Model of an ion on its second red and first blue sidebands with a Stark term and a Kerr term: fourth level of a sector

A doublet (σz = ±1, σ₊ = σ₋† = |↑⟩⟨↓|) couples to an untruncated oscillator a. In units of a's quantum,
H = a†a + 1.5σz − 0.5σz a†a + 0.25a†²a² + 0.4(a²σ₊ + a†²σ₋) + (a†σ₊ + aσ₋).
Enclose the fourth-lowest eigenvalue E among the states that H connects to |0,↓⟩ (no quanta).

Bounds are rounded outwards (lower ones down, upper ones up). Gaps and percentage errors come from the printed numbers.

a²σ₊ annihilates |0,↓⟩, and a†σ₊ and a†²σ₋ alternately generate |0,↓⟩, |1,↑⟩, |3,↓⟩, |4,↑⟩, |6,↓⟩, …. In this chain d(n) = ⟨n|H|n⟩ and β(n) = ⟨n−1|H|n⟩², counting sites from 0.
|3j,↓⟩: d(2j) = 3j − 1.5 + 0.5(3j) + 0.25(3j)(3j−1) = 2.25j² + 3.75j − 1.5, β(2j) = 0.16(3j)(3j−1).
|3j+1,↑⟩: d(2j+1) = (3j+1) + 1.5 − 0.5(3j+1) + 0.25(3j+1)(3j) = 2.25j² + 2.25j + 2, β(2j+1) = 3j+1.
Thus d = −1.5, 2, 4.5, 6.5, 15, 15.5, 30, 29, … and β = 0, 1, 0.96, 4, 4.8, 7, 11.52, 10, ….

For any weight q > 0, a link can lower the energy by at most qψ(n)² + (β/q)ψ(n−1)², by a completed square. So H ≥ diag R, with R(n) = d(n) − q(n) − β(n+1)/q(n+1) and q(0) = 0. For the tail, q(2j) = 0.8(3j) and q(2j+1) = 0.8(3j+1) give
R(2j) = 2.25j² + 3.75j − 1.5 − 0.8(3j) − 1.25 = 2.25j² + 1.35j − 2.75,
R(2j+1) = 2.25j² + 2.25j + 2 − 0.8(3j+1) − 0.2(3j+2) = 2.25j² − 0.75j + 0.8.
Beyond site 6, R(n) ≥ R(7) = 18.8 ≥ x = 7.312, so there the pivots of H − x, eliminated inwards by p(n) = d(n) − x − β(n+1)/p(n+1), are at least q(n). From q(7) = 8, rounding down:
p(6): 22.688 − 10/8 → 21.438
p(5): 8.188 − 11.52/21.438 → 7.65
p(4): 7.688 − 7/7.65 → 6.772
p(3): −0.812 − 4.8/6.772 → −1.521
p(2): −2.812 + 4/1.521 → −0.183
p(1): −5.312 + 0.96/0.183 → −0.067
p(0): −8.812 + 1/0.067 → 6.113
With three negative pivots, Sylvester's law of inertia allows at most three levels below x, so E ≥ 7.312.

Cutting the chain after site 6 can only raise each level (Ritz). At x = 7.314, rounding up:
p(6): 22.686 → 22.686
p(5): 8.186 − 11.52/22.686 → 7.679
p(4): 7.686 − 7/7.679 → 6.775
p(3): −0.814 − 4.8/6.775 → −1.522
p(2): −2.814 + 4/1.522 → −0.185
p(1): −5.314 + 0.96/0.185 → −0.124
p(0): −8.814 + 1/0.124 → −0.749
Four are negative, so E < 7.314.

Likewise, with more digits and enough sites to converge, for levels 1 to 5:
level | uncoupled | lower | upper
1 | −1.5 | −1.7770 | −1.7769
2 | 2 | 1.7739 | 1.7740
3 | 4.5 | 3.5793 | 3.5794
4 | 6.5 | 7.3131 | 7.3132
5 | 15 | 12.6350 | 12.6351
Levels 2 and 3 stay at least 1.80 apart.

Levels 3 to 5 have the mean spacing D ≈ 4.53. Each row is a separate certificate, whose pivots keep more digits than the worked ones.
last site kept | lower (pivots) | upper (chain cut there) | gap/D | time
3 | 7.13 | 7.79 | 0.15 | 4 ms
4 | 7.291 | 7.364 | 0.016 | 4 ms
5 | 7.303 | 7.317 | 0.0031 | 4 ms
6 | 7.31302 | 7.31325 | 5.1e-5 | 4 ms
7 | 7.3131576 | 7.3131665 | 2.0e-6 | 3 ms
8 | 7.313164565 | 7.313164623 | 1.3e-8 | 3 ms

The uncertified eigenvector's largest weights are 58.2% on |4,↑⟩, 33.7% on |3,↓⟩ and 6.1% on |6,↓⟩, with ⟨a†a⟩ ≈ 3.77 and ⟨σz⟩ ≈ 0.203. Second-order perturbation theory about site 3 gives 6.5 + 4/2 − 4.8/8.5 ≈ 7.935, which is too high by 14% of D.